Cutting planes from counting electrons and coupling spins: 10 electrons in 8 orbitals of dihydroxycarbene with its O1–C–O3–H5 dihedral at 0°

Dihydroxycarbene (CH₂O₂, SMILES O[C]O, with its heavy atoms numbered from the left), with its O1–C–O3–H5 dihedral at 0°. Bond lengths in Å: O1–H4, O3–H5 0.99. We keep 10 electrons in 8 localized RHF/cc-pVDZ orbitals, and freeze the other 14. Filled in the mean field: 1 = σ(O1–H4), 2 = σ(O3–H5), 3 = sp(O1), 4 = p(O1), 5 = p(O3). Empty: 6 = p(C), 7 = σ*(O3–H5), 8 = σ*(O1–H4).

H = Σ h_pq E_pq + ½ Σ (pq|rs)(E_pq E_rs − δ_qr E_ps), where E_pq = a_p†a_q + b_p†b_q, and a and b annihilate up and down electrons. Our bounds are for this finite model, defined by these rounded integrals, with h_pq = h_qp, (pq|rs) = (qp|rs) = (rs|pq) and all others zero. Repulsion integrals under 10 were replaced by their mean field. All energies are in millihartree.
h11 = −5135, h22 = −4398, h33 = −4985, h44 = −4749, h55 = −3917, h66 = −3376, h77 = −3129, h88 = −3762, h12 = −23, h13 = −236, h17 = −33, h18 = −706, h23 = 6, h27 = −386, h28 = 19, h37 = 44, h38 = −60, h45 = 47, h46 = 429, h56 = 116, h78 = −50
(11|11) = 832, (11|22) = 251, (11|33) = 601, (11|44) = 611, (11|55) = 242, (11|66) = 344, (11|77) = 243, (11|88) = 697, (22|22) = 832, (22|33) = 213, (22|44) = 242, (22|55) = 611, (22|66) = 344, (22|77) = 697, (22|88) = 243, (33|33) = 892, (33|44) = 674, (33|55) = 223, (33|66) = 368, (33|77) = 205, (33|88) = 541, (44|44) = 703, (44|55) = 257, (44|66) = 415, (44|77) = 230, (44|88) = 528, (55|55) = 703, (55|66) = 415, (55|77) = 528, (55|88) = 230, (66|66) = 568, (66|77) = 314, (66|88) = 314, (77|77) = 664, (77|88) = 240, (88|88) = 664
(13|13) = 38, (14|14) = 48, (18|18) = 177, (25|25) = 48, (27|27) = 177, (34|34) = 71, (36|36) = 15, (38|38) = 38, (46|46) = 71, (48|48) = 21, (56|56) = 71, (57|57) = 21
(11|13) = 34, (11|17) = 26, (11|18) = 96, (11|28) = −15, (11|38) = 46, (11|45) = −12, (11|46) = −112, (11|56) = 27, (22|13) = −12, (22|17) = −15, (22|27) = 96, (22|28) = 26, (22|45) = −12, (22|46) = 27, (22|56) = −112, (33|13) = 35, (33|17) = 15, (33|18) = 175, (33|23) = 10, (33|28) = −10, (33|37) = −20, (33|45) = −16, (33|46) = −133, (33|56) = 38, (44|13) = 19, (44|17) = 13, (44|18) = 157, (44|28) = −10, (44|37) = −12, (44|45) = −10, (44|46) = −116, (44|56) = 44, (55|13) = −11, (55|17) = −10, (55|27) = 157, (55|28) = 13, (55|45) = −10, (55|46) = 44, (55|56) = −116, (66|18) = 58, (66|27) = 58, (66|38) = −12, (66|45) = 16, (66|46) = 50, (66|56) = 50, (66|78) = 10, (77|13) = −10, (77|17) = −14, (77|27) = 28, (77|28) = 22, (77|45) = −10, (77|46) = 22, (77|56) = −91, (88|13) = 18, (88|17) = 22, (88|18) = 28, (88|28) = −14, (88|38) = 37, (88|45) = −10, (88|46) = −91, (88|56) = 22
(13|18) = 20, (13|38) = 30, (13|46) = −15, (14|16) = −18, (14|34) = 28, (14|36) = −14, (14|48) = 25, (14|68) = −11, (16|34) = −13, (16|48) = −10, (18|46) = −47, (18|56) = 12, (18|78) = 10, (25|26) = −18, (25|57) = 25, (25|67) = −11, (26|57) = −10, (27|46) = 12, (27|56) = −47, (27|78) = 10, (34|36) = −30, (34|48) = 12, (45|46) = 12, (45|56) = 12

How far can a lower bound on the energy E of the lowest singlet be raised by linear inequalities that can be derived by hand, with no new matrix conditions? The variational 2-RDM (two-electron reduced density matrix) lower bound, or bootstrap, is a semidefinite program. Its unknowns are the one- and two-body moments (expectation values), and it minimizes ⟨H⟩ under conditions that the true state meets. The moments that it finds, the minimizer, need not be those of any state. They can be taken real, and averaged over spin rotations and the changes of orbitals' signs that leave H unchanged. We start with the sum rules ⟨N⟩ = 10, ⟨E_pq N⟩ = 10⟨E_pq⟩ and ⟨S²⟩ = 0, and with ⟨O†O⟩ ≥ 0 for every O that removes two electrons (the P condition), adds two (Q) or moves one (G). At each step we try several further conditions, and keep the cheapest that gains at least three quarters as much as the best.

For orbital 1, say, α1 = a1†a1, β1 = b1†b1, α1′ = 1 − α1, n1 = E11, m1 = 2 − n1, S1 is its spin, and z1 and s1 project on zero and single occupation. A configuration lists the number of electrons in each orbital. The upper bound comes from a truncated configuration-interaction (CI) trial state, here multireference CISD (up to two electrons moved from 22222000, 02222002 or 20222020), at −27164.313. Its main configurations, with their weights rounded down, are 22222000 97.2%, 02222002 0.76%, 20222020 0.73%, 22220200 0.25%, 22202200 0.24%, 12212101 0.21%. We build several such states with the help of full CI, which is affordable here, and pick one with a small error. Full CI also guides the search, by showing how much is left to gain. Numbers are computed in floating point unless they are called proved. Proved bounds are rounded outwards. Unproved energies and gains can be off by 1 in their last digit, as we round them so that they add up. Working uses the printed numbers, an expectation value given without working uses the unrounded moments, and a 0 may be a small number rounded.

Step 1. P, Q and G give −27168.417, which leaves a gap of 4.104. We show a few of the moments, rounded, in units of 10⁻⁴. We mostly pick ones that differ a lot from the trial state's, or that a test below depends on.
moment | meaning | trial state | minimizer
z5 | p(O3) empty | 27 | 49
m4n8 | holes in p(O1) times electrons in σ*(O1–H4) | 29 | 96
n6n7 | electrons in p(C) times electrons in σ*(O3–H5) | 26 | 148
n6n8 | electrons in p(C) times electrons in σ*(O1–H4) | 27 | 152
S2·S5 | spin correlation of σ(O3–H5) and p(O3) | −7 | −13
S2·S6 | spin correlation of σ(O3–H5) and p(C) | 5 | 16
E65² | a pair from p(O3) to p(C) | −1011 | −1250
Against the trial state, the minimizer changes the terms of H that move no electrons by +5.79. Among the others, it saves most on moving a pair from p(O3) to p(C) (−1.69), then a pair from p(O1) to p(C) (−1.67), then two electrons from σ(O3–H5) and p(O3) to p(C) and σ*(O3–H5) (−1.16).
With K = n6 + n7 + n8 electrons excited, ⟨K(K − 1)⟩/⟨K⟩ would be 1 for double excitations alone. It is 1.00 in the trial state and 1.94 in the minimizer, whose excitations come in larger bunches.

To find the numbered tests, we scan thousands of simple inequalities at the minimizer, and pick a few that it breaks, favouring short ones with a large estimated gain.

(1) The spin of p(O3) can't pair fully with σ(O3–H5) and p(C) at once. They have spin j ≤ 1, and its product with a spin ½ is at least −(j + 1)/2. So S5·(S2 + S6) ≥ −s5.
⟨s5 + S2·S5 + S5·S6⟩ = 28 + (−13) + (−22) = −7, which is impossible. The trial state gives 3.4. Mixing in 7/10.4 ≈ 67% of the trial state would repair it, so alone it can close at most that much of the gap.

(2) X = α1′ + α3′ + α4′ − α8 takes integer values, so X(X − 1) ≥ 0.
⟨½X(X − 1)⟩ = ⟨α8 + α1′α3′ + α1′α4′ − α1′α8 + α3′α4′ − α3′α8 − α4′α8⟩ = 111 + 2 + 4 − 97 + 0 − 8 − 20 = −8, which is impossible. The trial state gives 0.1.

(3) The spin of p(C) can couple to σ(O3–H5) only while that holds one electron, and S2·S6 is −¾ in a singlet and ¼ in a triplet. So S2·S6 ≤ ¼ s2.
⟨¼ s2 − S2·S6⟩ = ¼(28) − 16 = −9, which is impossible. The trial state gives 1.4.

A triangle inequality says that the probabilities of an occupation pattern on three spin orbitals and of its opposite have a nonnegative sum.
A condition's cost is its number of Lagrange multipliers: one for an equation or inequality, and r(r + 1)/2 for each spin block with r rows, which makes 6304 for P, Q and G. Its gain is the rise in the bound when we add it and solve again.
condition | cost | gain
(1) alone | 1 | 0.028
(2) alone | 1 | 0.206
(3) alone | 1 | 0.031
(1), (2) and (3) | 3 | 0.235
(3) for every choice of orbitals | 56 | 0.102
(1) for every choice of orbitals | 168 | 0.101
all triangle inequalities | 1120 | 0.286
We keep (1), (2) and (3), and the gap falls to 3.869.

Step 2.
moment | meaning | trial state | minimizer
z4 | p(O1) empty | 26 | 43
m5n7 | holes in p(O3) times electrons in σ*(O3–H5) | 29 | 102
n6n7 | electrons in p(C) times electrons in σ*(O3–H5) | 26 | 144
n6n8 | electrons in p(C) times electrons in σ*(O1–H4) | 27 | 130
E65² | a pair from p(O3) to p(C) | −1011 | −1263
⟨K(K − 1)⟩/⟨K⟩ is 1.86, against 1.00 in the trial state.

(4) W = S4·S6 − 3 S4·S8 vanishes unless p(O1) has an unpaired electron. If only orbital 6 has one too, W ≥ −¾, and if only 8 has, W ≥ −¾. If both have, W is −½ in the quartet and ½ ± ½√13 in the doublets. So, rounding down, W ≥ −(11/8) s4.
⟨(11/8) s4 + S4·S6 − 3 S4·S8⟩ = (11/8)(28) + (−23) − 3(16) = −32.5, which is impossible. The trial state gives 7.4. So alone it can close at most 32.5/39.9 ≈ 81% of the gap.

(5) X = α2′ + β2′ + α5′ − α7 − β7 takes integer values, so X(X − 1) ≥ 0.
⟨½X(X − 1)⟩ = ⟨α7 + β7 + α2′β2′ + α2′α5′ + β2′α5′ − α2′α7 − β2′α7 − α2′β7 − β2′β7 − α5′α7 − α5′β7 + α7β7⟩ = 102 + 102 + 79 + 4 + 12 − 92 − 81 − 81 − 92 − 21 − 30 + 87 = −11, which is impossible. The trial state gives 1.7.

(6) The spin of p(O1) can't pair fully with σ(O1–H4) and p(C) at once. They have spin j ≤ 1. So S4·(S1 + S6) ≥ −s4.
⟨s4 + S1·S4 + S4·S6⟩ = 28 + (−13) + (−23) = −8, which is impossible. The trial state gives 3.1. So alone it can close at most 8/11.1 ≈ 72% of the gap.

condition | cost | gain
(4) alone | 1 | 0.110
(5) alone | 1 | 0.197
(6) alone | 1 | 0.040
(5) for every choice of orbitals | 168 | 0.197
(6) for every choice of orbitals | 168 | 0.061
(4) for every choice of orbitals | 336 | 0.141
all triangle inequalities | 1120 | 0.326
We keep all triangle inequalities, and the gap falls to 3.543.

Step 3.
moment | meaning | trial state | minimizer
z2 | σ(O3–H5) empty | 75 | 79
m4n8 | holes in p(O1) times electrons in σ*(O1–H4) | 29 | 96
n6n8 | electrons in p(C) times electrons in σ*(O1–H4) | 27 | 145
S4·S8 | spin correlation of p(O1) and σ*(O1–H4) | 5 | 18
E64² | a pair from p(O1) to p(C) | −996 | −1185
⟨K(K − 1)⟩/⟨K⟩ is 1.93, against 1.00 in the trial state.

(7) X = α1′ + α3′ + β4′ − α8 takes integer values, so X(X − 1) ≥ 0.
⟨½X(X − 1)⟩ = ⟨α8 + α1′α3′ + α1′β4′ − α1′α8 + α3′β4′ − α3′α8 − β4′α8⟩ = 114 + 1 + 15 − 98 + 1 − 7 − 30 = −4, which is impossible. The trial state gives 1.7. So alone it can close at most 4/5.7 ≈ 70% of the gap.

(8) The spin of p(O1) can couple to σ*(O1–H4) only while that holds one electron. So S4·S8 ≤ ¼ s8.
⟨¼ s8 − S4·S8⟩ = ¼(40) − 18 = −8, which is impossible. The trial state gives 1.5. So alone it can close at most 8/9.5 ≈ 84% of the gap.

(9) The spin of σ(O3–H5) can't pair fully with p(O3) and σ*(O3–H5) at once. They have spin j ≤ 1. So S2·(S5 + S7) ≥ −s2.
⟨s2 + S2·S5 + S2·S7⟩ = 28 + (−14) + (−18) = −4, which is impossible. The trial state gives 1.5. So alone it can close at most 4/5.5 ≈ 73% of the gap.

condition | cost | gain
(7) alone | 1 | 0.043
(8) alone | 1 | 0.099
(9) alone | 1 | 0.022
(5) alone | 1 | 0.000
(8) for every choice of orbitals | 56 | 0.207
(9) for every choice of orbitals | 168 | 0.023
(5) for every choice of orbitals | 168 | 0.000
The last addition has cut the gain of (5) from 0.197 to 0.000. We keep (8) for every choice of orbitals, and the gap falls to 3.336.

In one more step we solve with 3 conditions, but the one that we would keep narrows the gap by under 1%. We stop without it.

Erdahl's T1 condition is ⟨O†O + OO†⟩ ≥ 0 for any sum O of products of three annihilators. The three-body terms cancel. T2 is like T1, but for products of a creator followed by two annihilators. T2′ extends T2 by letting each of its two squares add its own single annihilators, on any of the same orbitals, to O.
These three additions cost 1179, and close 19% of the gap. Leaving out each addition in turn would lose 0.325, 0.396 and 0.207. For comparison, P, Q and G would leave 2.022 with all of T1 at a cost of 15792, or 0.538 with all of T2′ at a cost of 164856. On top of all of T2′, our inequalities would add next to nothing.

For the conditions that we kept, the Lagrange multipliers write H as a constant plus terms with nonnegative expectation values (a sum-of-squares certificate, too long to print). Rounding them and the trial state, checking in exact arithmetic and rounding the result outwards proves −27167.650 ≤ E ≤ −27164.313.
Evaluating the certificate in the trial state shows where the remaining gap is, rounded so as to add up: 0.161 in P, 0.889 in Q, 2.064 in G, 0.009 in (1), (2) and (3), 0.059 in all triangle inequalities and 0.154 in (8) for every choice of orbitals. Full CI gives −27164.794, so 0.481 of the gap is the trial state's own error.